A lower bound worked in full for HPNS with N–S at 3.1 Å, (3e, 3o)

The model geometry is planar Cs, with these bond lengths in Å: N–S 1.55; P–N 1.60; P–H 1.44. Angles: S–N–P 157°, H–P–N 97°. Dihedral: S–N–P–H 180°. From there N–S is set to 3.1 Å, the pieces moving rigidly. H is the Coulomb Hamiltonian of 3 electrons in the 3 natural orbitals of a ²A′ CASSCF/cc-pVDZ solution, with 18 inner orbitals (14 a′, 4 a″) kept full.

Orbitals (Cs labels; main atomic weights):
1 (a′): mixed; S 3p 50%, N 2p 46%
2 (a′): S 3p
3 (a′): in-plane π*(N–S); S 3p 50%, N 2p 46%

With E_pq = Σ_σ a†_pσ a_qσ, and leaving out the constant energy of the nuclei and inner orbitals, H = Σ h_pq E_pq + ½ Σ (pq|rs)(E_pq E_rs − δ_qr E_ps). The integrals below, rounded to whole millihartrees (mEh), define this finite model, whose lower bounds say nothing about the continuum. Those not related to them by permutation symmetry are zero.
h₁₁ = −932, h₂₂ = −1018, h₃₃ = −913, h₁₂ = −1, h₁₃ = 100, h₂₃ = 2
(11|11) = 359, (22|22) = 483, (33|33) = 368, (11|22) = 294, (11|33) = 363, (22|33) = 297
(12|12) = 13, (13|13) = 193, (23|23) = 14
(11|12) = 2, (11|13) = 35, (11|23) = −2, (12|13) = 2, (12|23) = −13, (12|33) = 2, (13|22) = −134, (13|23) = −2, (13|33) = 37, (22|23) = −1, (23|33) = −2

Enclose its lowest doublet energy E by a trial state and a certificate short enough to check.

Energy bounds are rounded outwards (lower ones down, upper ones up), and floors on eigenvalues and the certificate's constant are rounded down. Gaps come from the printed energies.

The determinant Φ with occupations |210⟩ has E₀ = 2h₁₁ + h₂₂ + (11|11) + 2(11|22) − (12|12) = −1948. These orthogonal functions have its spin:
E₃₁²Φ/2, with coupling to Φ (13|13) = 193, lies −2h₁₁ + 2h₃₃ − (11|11) + (33|33) − 2(11|22) + 2(22|33) + (12|12) − (23|23) = 52 above it
E₃₂E₂₁Φ, with squared norm 2 and coupling to Φ h₁₃ + (11|13) + (12|23) + (13|22) = −12
On Φ and these, H − E₀ has the lower triangle [0; 193, 52; −12, 29, −100]. The coefficients 1, −0.88, 0.15 give E ≤ −1948 − 312.9172/1.8194 ≤ −2119.98. Full CI, which is numerically exact, gives E ≤ −2129.159, so the correlation energy E₀ − E is 181.159 mEh.

On 3 electrons, H is a sum over pairs of K = (h + h′)/2 + v, where h and h′ act on the pair's two electrons and v is their repulsion. A doublet has on average 1.5 singlet and 1.5 triplet pairs. Each costs at least K's lowest eigenvalue for its spin (the D condition). The normalized pair 11 has 2×(−932)/2 + 359 = −573.0, and 12 has (−932 − 1018)/2 + 294 ± 13. Here are K's blocks, as rounded lower triangles, each with a floor on its eigenvalues that was proved by exact elimination.
Singlet 11, 12, 13, 22, 23, 33: [−573.0; 2.1, −668.0; 120.2, 1.0, −366.5; 13.0, −0.7, −18.4, −535.0; 2.8, −97.0, −0.5, 0, −654.5; 193.0, −2.8, 123.0, 14.0, −1.4, −545.0] ≥ −761.1
Triplet 12, 13, 23: [−694.0; −3.0, −752.5; 71.0, 3.5, −682.5] ≥ −761.8
So E ≥ −1.5×761.1 − 1.5×761.8 ≥ −2284.4, a gap of 86% of the correlation energy.

Holes give the Q condition. The full shell has the Fock elements F₁₁ = −932 + 359 + 2×294 − 13 + 2×363 − 193 = 535, F₂₂ = −1018 + 483 + 2×294 − 13 + 2×297 − 14 = 620, F₃₃ = −913 + 368 + 2×363 − 193 + 2×297 − 14 = 568, F₁₂ = 7, F₁₃ = −83 and F₂₃ = −7, and the energy tr(h + F) = −1140. Its 3 holes have −F for h and the same repulsion, and form 1.5 singlet and 1.5 triplet pairs.
Singlet 11, 12, 13, 22, 23, 33: [−176.0; −2.1, −270.5; 108.2, 3.5, 4.5; 13.0, −4.9, −18.4, −137.0; 2.8, −105.5, −3.5, 3.5, −283.0; 193.0, −2.8, 111.0, 14.0, 2.1, −200.0] ≥ −382.9
Triplet 12, 13, 23: [−296.5; −0.5, −381.5; 79.5, 0.5, −311.0] ≥ −383.8
So E ≥ −1140 − 1.5×382.9 − 1.5×383.8 ≥ −2290.1, a gap of 89%.

Subtracting squares first does better. Let γ_pq = ⟨E_pq⟩ and Γ_pq,rs = Σ_στ ⟨a†_pσ a†_qτ a_sτ a_rσ⟩ = Γ_qp,sr = Γ_rs,pq in a real state, so that ⟨H⟩ = Σ h_pq γ_pq + ½ Σ (pr|qs) Γ_pq,rs. ‖B‖² is ⟨B†B⟩ summed over any spin components, and P†_pq = a†_p↑a†_q↓ + a†_q↑a†_p↓ (one term if p = q).
s₁ = ‖P†₁₁ + 0.88P†₃₃ + 0.79P†₁₃‖² = 3.0226 − 1.6241γ₁₁ − 1.3985γ₃₃ − 2.9704γ₁₃ + 0.5Γ₁₁,₁₁ + 0.6241Γ₁₃,₁₃ + 0.6241Γ₁₃,₃₁ + 0.3872Γ₃₃,₃₃ + 1.58Γ₁₁,₁₃ + 0.88Γ₁₁,₃₃ + 1.3904Γ₁₃,₃₃
s₂ = ‖P†₂₂ − 0.57P†₁₂ + 0.49P†₂₃‖² = 2.13 − 0.3249γ₁₁ − 1.565γ₂₂ − 0.2401γ₃₃ + 1.14γ₁₂ + 0.5586γ₁₃ − 0.98γ₂₃ + 0.3249Γ₁₂,₁₂ + 0.3249Γ₁₂,₂₁ + 0.5Γ₂₂,₂₂ + 0.2401Γ₂₃,₂₃ + 0.2401Γ₂₃,₃₂ − 1.14Γ₁₂,₂₂ − 0.5586Γ₁₂,₂₃ − 0.5586Γ₁₂,₃₂ + 0.98Γ₂₂,₂₃

In ⟨H⟩ − 97.9s₁ − 12.2s₂, these coefficients change:
constant: −3.0226×97.9 − 2.13×12.2 ≥ −321.9
γ₁₁: −932 + 1.6241×97.9 + 0.3249×12.2 ≈ −769.04
γ₂₂: −1018 + 1.565×12.2 ≈ −998.91
γ₃₃: −913 + 1.3985×97.9 + 0.2401×12.2 ≈ −773.16
γ₁₂: −2 − 1.14×12.2 ≈ −15.91
γ₁₃: 200 + 2.9704×97.9 − 0.5586×12.2 ≈ 483.99
γ₂₃: 4 + 0.98×12.2 ≈ 15.96
Γ₁₁,₁₁: 179.5 − 0.5×97.9 = 130.55
Γ₁₂,₁₂: 294 − 0.3249×12.2 ≈ 290.04
Γ₁₂,₂₁: 13 − 0.3249×12.2 ≈ 9.04
Γ₁₃,₁₃: 363 − 0.6241×97.9 ≈ 301.9
Γ₁₃,₃₁: 193 − 0.6241×97.9 ≈ 131.9
Γ₂₂,₂₂: 241.5 − 0.5×12.2 = 235.4
Γ₂₃,₂₃: 297 − 0.2401×12.2 ≈ 294.07
Γ₂₃,₃₂: 14 − 0.2401×12.2 ≈ 11.07
Γ₃₃,₃₃: 184 − 0.3872×97.9 ≈ 146.09
Γ₁₁,₁₃: 70 − 1.58×97.9 ≈ −84.68
Γ₁₁,₃₃: 193 − 0.88×97.9 ≈ 106.85
Γ₁₂,₂₂: 1.14×12.2 ≈ 13.91
Γ₁₂,₂₃: −26 + 0.5586×12.2 ≈ −19.19
Γ₁₂,₃₂: −268 + 0.5586×12.2 ≈ −261.19
Γ₁₃,₃₃: 74 − 1.3904×97.9 ≈ −62.12
Γ₂₂,₂₃: −2 − 0.98×12.2 ≈ −13.96
Sharing each, unrounded, among its equal moments gives new integrals, and a new K.
Singlet 11, 12, 13, 22, 23, 33: [−507.94; −2.80, −584.90; 111.24, 3.99, −337.30; 13.00, 4.21, −18.38, −528.11; 2.83, −19.19, −3.98, −4.23, −580.89; 106.85, −2.83, 127.19, 14.00, 2.81, −480.97] ≥ −602.20
Triplet 12, 13, 23: [−602.97; −0.01, −601.10; 0.00, 0.02, −603.03] ≥ −603.04
So E ≥ −321.9 − 1.5×602.20 − 1.5×603.04 = −2129.76, a gap of 0.33%, and with the short trial state −2129.76 ≤ E ≤ −2119.98.

What each square buys, with the weights optimized afresh each time:
square | E ≥ with those up to it | E ≥ with all but it
s₁ | −2140.6 | −2274.5
s₂ | −2129.8 | −2140.6

A semidefinite program over all squares of aa, a†a† and a†a (DQG) certifies −2129.634 (a gap of 0.26%, in 0.01 s). Adding T1 and T2′, the sums of two squares of cubic operators whose three-electron terms cancel, gives −2129.160 (exact but for rounding).